An entropy bound for a polygonal well

(a) A particle in the plane has H = −∇² + N (ħ²/2m = 1), where N = max[|−2x − 2y|, |2x − y|]. Enclose its lowest energy E₀.
(b) As in (a), with N = max[|y − 3x|, |−2x − 2y|].
(c) As in (a), with N = max[|y − 6x|, |−2x − 2y|].

Bounds are rounded outwards (lower ones down, upper ones up). Percentage gaps come from the rounded numbers as printed.

(a) Cut the polygon N ≤ 1 into triangles from the origin, which come in opposite pairs. Half of the polygon's sides are
  −2x − 2y = 1 from (−1/2, 0) to (1/6, −2/3): area 1/6, |∇N|² = 8
  2x − y = 1 from (1/6, −2/3) to (1/2, 0): area 1/6, |∇N|² = 5
So its area is A = 2(1/6 + 1/6) = 2/3, and |∇N|² has the mean μ = 2(4/3 + 5/6)/(2/3) = 13/2.

The logarithmic Sobolev inequality and Gibbs's principle give βE₀ ≥ 2 + ln(πβ/Z) for every β > 0, where Z = ∫exp(−βN) = 2A/β². The best β makes the right side 3. The logarithmic Sobolev bound is E₀ ≥ 3(π/(2eA))^(1/3) = 3(3π/(4e))^(1/3) > 2.86.

The state exp(−aN²/2) has the energy μa + √(π/(4a)). The best width of the trial state gives E₀ ≤ 3(πμ/16)^(1/3) = 3(13π/32)^(1/3) < 3.26.

So 2.86 ≤ E₀ ≤ 3.26, a gap of 12% of the upper bound. A grid gives about 2.97 (uncertified).

(b) Half of the polygon's sides are
  y − 3x = 1 from (−1/8, 5/8) to (−3/8, −1/8): area 1/8, |∇N|² = 10
  −2x − 2y = 1 from (−3/8, −1/8) to (1/8, −5/8): area 1/8, |∇N|² = 8
So its area is A = 2(1/8 + 1/8) = 1/2, and |∇N|² has the mean μ = 2(5/4 + 1)/(1/2) = 9.

The logarithmic Sobolev bound is E₀ ≥ 3(π/(2eA))^(1/3) = 3(π/e)^(1/3) > 3.14.

The best width of the trial state gives E₀ ≤ 3(πμ/16)^(1/3) = 3(9π/16)^(1/3) < 3.63.

So 3.14 ≤ E₀ ≤ 3.63, a gap of 13% of the upper bound. A grid gives about 3.28 (uncertified).

(c) Half of the polygon's sides are
  y − 6x = 1 from (−1/14, 4/7) to (−3/14, −2/7): area 1/14, |∇N|² = 37
  −2x − 2y = 1 from (−3/14, −2/7) to (1/14, −4/7): area 1/14, |∇N|² = 8
So its area is A = 2(1/14 + 1/14) = 2/7, and |∇N|² has the mean μ = 2(37/14 + 4/7)/(2/7) = 45/2.

The logarithmic Sobolev bound is E₀ ≥ 3(π/(2eA))^(1/3) = 3(7π/(4e))^(1/3) > 3.79.

The best width of the trial state gives E₀ ≤ 3(πμ/16)^(1/3) = 3(45π/32)^(1/3) < 4.93.

So 3.79 ≤ E₀ ≤ 4.93, a gap of 23% of the upper bound. A grid gives about 4.23 (uncertified).